Weighted clusters for the transverse-field Ising ferromagnet on a bond-depleted checkerboard lattice, J = (−0.4, −0.6, −1, −0.4), h = 1

Spins 1/2 with Pauli matrices X, Y, Z sit on an infinite checkerboard lattice with 1/3 of its bonds removed. Its 2D cell has four sites (A1, A2, B, C), and B(1,0) is B shifted by (1,0) cells. Each cell's eight bonds form four symmetry classes:
class 1, J₁ = −0.4: A1–B, A2–B (making three-site paths)
class 2, J₂ = −0.6: A1–B(1,0), A2–B(1,0) (making three-site paths)
class 3, J₃ = −1: A1–C, A2–C(0,1) (making three-site paths)
class 4, J₄ = −0.4: A1–A1(1,0), A2–A2(1,0) (making chains)
H = Σ J ZᵢZⱼ − h Σ Xᵢ counts each bond once, with h = 1. Bound the ground-state energy per site, e.

Bounds are rounded outwards (lower ones down, upper ones up). Gaps and percentages come from the printed numbers.

Let z₁, z₂, z₃, z₄ be the means of ⟨ZZ⟩ over each class and x(A), x(B), x(C) those of ⟨X⟩ over each letter's sites. Then e = −0.2 z₁ − 0.3 z₂ − 0.5 z₃ − 0.2 z₄ − 0.5 x(A) − 0.25 x(B) − 0.25 x(C). A site's X term anticommutes with its half of its bonds, of norm 1.4 at an A site, 1 at a B site and 1 at a C site. Their squares add, so e ≥ −(1/2)√(1² + 1.4²) − (1/4)√(1² + 1²) − (1/4)√(1² + 1²) ≥ −1.5674.

Any state bounds e from above. These repeat a unit along the given cell vectors, perhaps with commuting or disjoint gates on top, so that interval arithmetic can evaluate them on the infinite lattice.
optimized unit | repeated by | e ≤
four unentangled spins | (1,0) (0,1) | −1.4126
four spins with 8 commuting gates exp(−iθSᶻSᶻ), one a bond, in local axes | (1,0) (0,1) | −1.4166
one 16-site cluster | (2,0) (1,−2) | −1.4162
one 16-site cluster joined by four 4-site gates | (2,0) (1,−2) | −1.4167

For Anderson's cluster bound, spread one cell's total couplings, −0.8 for z₁, −1.2 for z₂, −2 for z₃, −0.8 for z₄, −2 for x(A), −1 for x(B) and −1 for x(C), over the matching terms in a cluster, to make an operator W. Averaged over its symmetry copies, ⟨W⟩ = 4e in the ground state, so e ≥ λ/4 for its lowest eigenvalue λ. The weights can be tuned, and other terms added with weights that cancel over equivalent places, since neither changes that average. These are four of 34 clusters tried with tuned weights, each the best trade-off of bound and simplicity in its size range, except III, picked as a weaker contrast:
I, a class-3 bond with four of its five neighbours: A1, C, A1(1,0), B(1,0), A2(0,−1), B
II, A1 with its five neighbours and two further sites: A1, B, A1(−1,0), B(1,0), A1(1,0), C, A2, A2(0,−1)
III, a class-2 bond with five of its six neighbours and one further site: A1, B(1,0), A1(1,0), A2, B, A2(1,0), A1(−1,0), C(−1,0)
IV, B with its four neighbours and six further sites: B, A1(−1,0), A2(−1,0), B(−1,0), A1, A2, B(1,0), A1(−2,0), A2(−2,0), C(−1,0), C(−1,1)

The table has certified lower bounds on e, with the number of free weights in brackets. The gap is from a row's best bound to the best trial state's energy, relative to that energy's magnitude, 1.4167.
cluster | sites | bonds by class | equal weights | tuned weights | added pair terms | added three-site terms | gap | seconds
I | 6 | 2+1+2+1 | −1.4772 | −1.4261 (5) | −1.4259 (9) | −1.4259 (11) | 0.65% | 0.1
II | 8 | 3+3+2+2 | −1.4450 | −1.4202 (11) | −1.4195 (29) | −1.4194 (56) | 0.19% | 2
III | 8 | 4+3+1+3 | −1.4659 | −1.4288 (12) | −1.4267 (38) | −1.4265 (128) | 0.69% | 3
IV | 11 | 4+6+2+4 | −1.4588 | −1.4212 (8) | −1.4193 (31) | not run | 0.18% | 2
On IV, tuned weights close 89% of the gap from −1.4588 and added pair terms 4.5%.

Number the sites of II from 1 to 8. Each row's terms share its weight evenly.
for | terms | equal weight | mean in a ground state of that W | tuned weight
z₁ | 1–2 | −4/15 | 0.796 | −0.6
z₁ | 2–7 | −4/15 | 0.669 | −0.1
z₁ | 4–5 | −4/15 | 0.719 | −0.1
z₂ | 1–4 | −0.4 | 0.825 | −0.9
z₂ | 2–3 | −0.4 | 0.734 | −0.1
z₂ | 4–7 | −0.4 | 0.705 | −0.2
z₃ | 1–6 | −1 | 0.828 | −1.4
z₃ | 6–8 | −1 | 0.785 | −0.6
z₄ | 1–3 | −0.4 | 0.824 | −0.4
z₄ | 1–5 | −0.4 | 0.799 | −0.4
x(A) | 1 | −0.4 | 0.241 | −1.3
x(A) | 3 | −0.4 | 0.525 | −0.2
x(A) | 5 | −0.4 | 0.573 | −0.2
x(A) | 7 | −0.4 | 0.618 | −0.1
x(A) | 8 | −0.4 | 0.501 | −0.2
x(B) | 2 | −0.5 | 0.560 | −0.4
x(B) | 4 | −0.5 | 0.515 | −0.6
x(C) | 6 | −1 | 0.508 | −1
Equal weights let x(A) be 0.241 on site 1 but 0.618 on the equivalent site 7. Tuning gives these two terms the weights −1.3 and −0.10, and both means become 0.411 in a mixture of the tuned W's lowest states. With these rounded weights, interval Cholesky factorization proves W ≥ −5.6813, so e ≥ −1.4204. The table's −1.4202 comes from a separate certificate, with the weights tuned to seven decimals.

That optimum still tells apart operators that the lattice makes equivalent. Added terms equalize the set below, the best of up to four tried, using two of the 18 further free weights.
added terms | mean beforehand | weight
Y₁Y₄ | −0.066 | −0.163
Y₂Y₃ | −0.045 | 0.113
Y₄Y₇ | −0.053 | 0.05
The 18 earlier weights are now −0.582, −0.029, −0.189, −1.503, 0.406, −0.103, −1.415, −0.585, −0.48, −0.32, −1.557, −0.032, −0.184, −0.038, −0.189, −0.095, −0.905, −1. With this rounding, W ≥ −5.6788, so e ≥ −1.4197, a gain of 0.0007. The table's −1.4195 comes from a separate certificate, with all 29 free weights tuned to seven decimals.

The best lower bound is the table's entry for IV with added pair terms, whose certificate isn't printed. So −1.4193 ≤ e ≤ −1.4167, which is 0.0041 to 0.0067 below the unentangled state's −1.4126. Quantum Monte Carlo on 880 sites at temperature 1/10 gives an uncertified −1.4172 ± 0.0003.
uncertified mean | optimum of cluster IV | best trial state | difference × coefficient in e
z₁ | 0.7914 | 0.8050 | −0.0027
z₂ | 0.7959 | 0.8083 | −0.0037
z₃ | 0.8072 | 0.8103 | −0.0016
z₄ | 0.8296 | 0.8452 | −0.0031
x(A) | 0.4028 | 0.3891 | 0.0069
x(B) | 0.4956 | 0.4853 | 0.0026
x(C) | 0.5094 | 0.4929 | 0.0041
The last column adds up to 0.0025, which differs from cluster IV's gap of 0.0026 owing to rounding.

Retuning cluster II, without added terms, at other values of h gives these bounds, beside some of its uncertified means:
h | e ≥ | x(A) | x(B) | x(C)
0.25 | −1.2135 | 0.09 | 0.12 | 0.12
0.5 | −1.2539 | 0.18 | 0.25 | 0.25
0.75 | −1.3221 | 0.29 | 0.37 | 0.38
1.25 | −1.5528 | 0.56 | 0.65 | 0.64
1.5 | −1.7223 | 0.72 | 0.78 | 0.77
2 | −2.1397 | 0.88 | 0.92 | 0.90
Used as a trial state at another h, the original ground state has energy e + (−0.5 x(A) − 0.25 x(B) − 0.25 x(C))(h − 1), which can't be below that row's bound. Since e ≤ −1.4167, h = 1.25 gives 0.5 x(A) + 0.25 x(B) + 0.25 x(C) ≤ (−1.5528 + 1.4167)/(−0.25) ≤ 0.545 and h = 0.75 gives 0.5 x(A) + 0.25 x(B) + 0.25 x(C) ≥ (−1.3221 + 1.4167)/0.25 ≥ 0.378.